Bounds from concavity in the Hubbard model on a chain with triangles and four sites per cell at n = 5/8

Spin-½ electrons move on an infinite one-dimensional lattice with sites A, B, C and D in each cell. Each cell's bonds, with the far end's cell offset in brackets, are of four types:
  α: A–B, A–B(1)
  β: A–C, A–D
  γ: B–C, D–B(1)
  δ: C–D
Coordination numbers are 4 for A and B, and 3 for C and D.

  H = −Σ_bonds t T_ij + Σ_sites U d_i,

with T_ij = Σ_σ (c†_iσ c_jσ + h.c.), n_i = n_i↑ + n_i↓ and d_i = n_i↑ n_i↓. Here t = 1 and U = 6. There are n = 5/8 electrons per site, or 5/2 per cell, and e is the ground-state energy per site. What do energy bounds at other values of U prove about w = ⟨∂H/∂U⟩ per site, in any ground state at U = 6?

Bounds on e and w are rounded outwards (lower ones down, upper ones up). Gaps come from the printed numbers.

Here w = 0.25⟨d_i on A⟩ + 0.25⟨d_i on B⟩ + 0.5⟨d_i on C and D⟩, averaged over equivalent terms. The ground state at U = 6 is a trial state at any other U, so e(U) ≤ e(6) + (U − 6)w. A lower bound at a larger U therefore limits w from below, and one at a smaller U from above.

Lower bounds come from Anderson's argument. In a symmetry-averaged state equivalent terms have equal means, so one cell of H − μ Σ n_i has the same mean as any cluster operator h with the same total coefficient for each type of term. That mean is at least the lowest level of h over all particle numbers. The equivalent sites are C ~ D. The coefficients are optimized on the sites A0 B0 C0 D0, and then on A0 B0 C0 D0 A1 B1 C1, there with T_ij and S_i·S_j allowed on further pairs (S_i the spin at i), in 3 s a point. Sites are named by position, so B1 is site B of cell 1. Upper bounds are from matrix-product states of bond dimension up to 56. The gap between the two is given relative to the energy that the upper bound gains over uncorrelated sites, filled at random so as to minimize just the on-site terms. These have energy 0.

At U = 6, with sites numbered from 1 as listed, the coefficients on four sites, at μ = 0.8, round to
  h = −2 T_12 − 0.42 T_13 − 1.58 T_14 − 2 T_23 − T_34 + 6 d_1 + 6 d_2 + 7.54 d_3 + 4.46 d_4 − 0.8 n_1 − 0.8 n_2 − 1.1 n_3 − 0.5 n_4.
With 0, 1, 2, … electrons the lowest levels are about 0.00, −4.43, −7.772, −7.769, −7.11, −3.40, 1.54, 9.02, 17.60. The proved minimum gives e ≥ [−7.7725 + 0.8 × 2.5]/4 ≥ −1.444. A separate certificate, not shown, has less rounded coefficients, and its own minimum over all particle numbers gives −1.443.

At U = 12, the coefficients on four sites, at μ = 1.18, round to
  h = −2 T_12 − 0.35 T_13 − 1.65 T_14 − 2 T_23 − T_34 + 12 d_1 + 12 d_2 + 14.1 d_3 + 9.9 d_4 − 1.18 n_1 − 1.18 n_2 − 1.45 n_3 − 0.91 n_4.
The levels are about 0.00, −4.79, −8.097, −8.102, −7.27, 1.20, 11.21, 24.09, 38.56. The proved minimum gives e ≥ [−8.1024 + 1.18 × 2.5]/4 ≥ −1.289. A separate certificate with less rounded coefficients gives −1.288.

The table's other lower bounds, including all those on 7 sites, come from separate certificates that are not shown. Unless stated otherwise, what follows uses the better lower bound in each row.
U | lower bound, 4 sites | lower bound, 7 sites | upper bound | gap
0 | −1.817 | −1.627 | – | –
1.5 | −1.689 | −1.496 | – | –
3 | −1.588 | −1.395 | −1.326 | 5.2%
4.5 | −1.507 | −1.319 | – | –
6 | −1.443 | −1.260 | −1.194 | 5.5%
9 | −1.350 | −1.178 | – | –
12 | −1.288 | −1.125 | −1.065 | 5.6%
18 | −1.212 | −1.060 | – | –
24 | −1.168 | −1.023 | – | –

The chords from U = 6 are:
  to 0: w ≤ (−1.194 + 1.627)/6 ≤ 0.073
  to 1.5: w ≤ (−1.194 + 1.496)/4.5 ≤ 0.068
  to 3: w ≤ (−1.194 + 1.395)/3 ≤ 0.067
  to 4.5: w ≤ (−1.194 + 1.319)/1.5 ≤ 0.084
  to 9: w ≥ (−1.178 + 1.194)/3 ≥ 0.005
  to 12: w ≥ (−1.125 + 1.194)/6 ≥ 0.011
  to 18: w ≥ (−1.060 + 1.194)/12 ≥ 0.011
  to 24: w ≥ (−1.023 + 1.194)/18 ≥ 0.009
So 0.011 ≤ w ≤ 0.067, from U = 12 and 3. The trial state has 0.033 (uncertified). With four sites the range is 0.001 to 0.104. The short chord to 9 is not the best, and over so small a step the gap 0.066 amounts to 0.022 in w.

At U = 3 the best chords go to 9 and 0: w ≥ (−1.178 + 1.326)/6 ≥ 0.024 and w ≤ (−1.326 + 1.627)/3 ≤ 0.101, against 0.057 in the trial state.
At U = 12 the best chords go to 24 and 6: w ≥ (−1.023 + 1.065)/12 ≥ 0.003 and w ≤ (−1.065 + 1.260)/6 ≤ 0.033, against 0.014 in the trial state.
These two ranges overlap, so they do not prove that w changes at all. Concavity also fills in the table: e(7.5) is at least the average of −1.260 and −1.178, so at least −1.219, and at most −1.194 + 1.5 × (0.067) ≤ −1.093.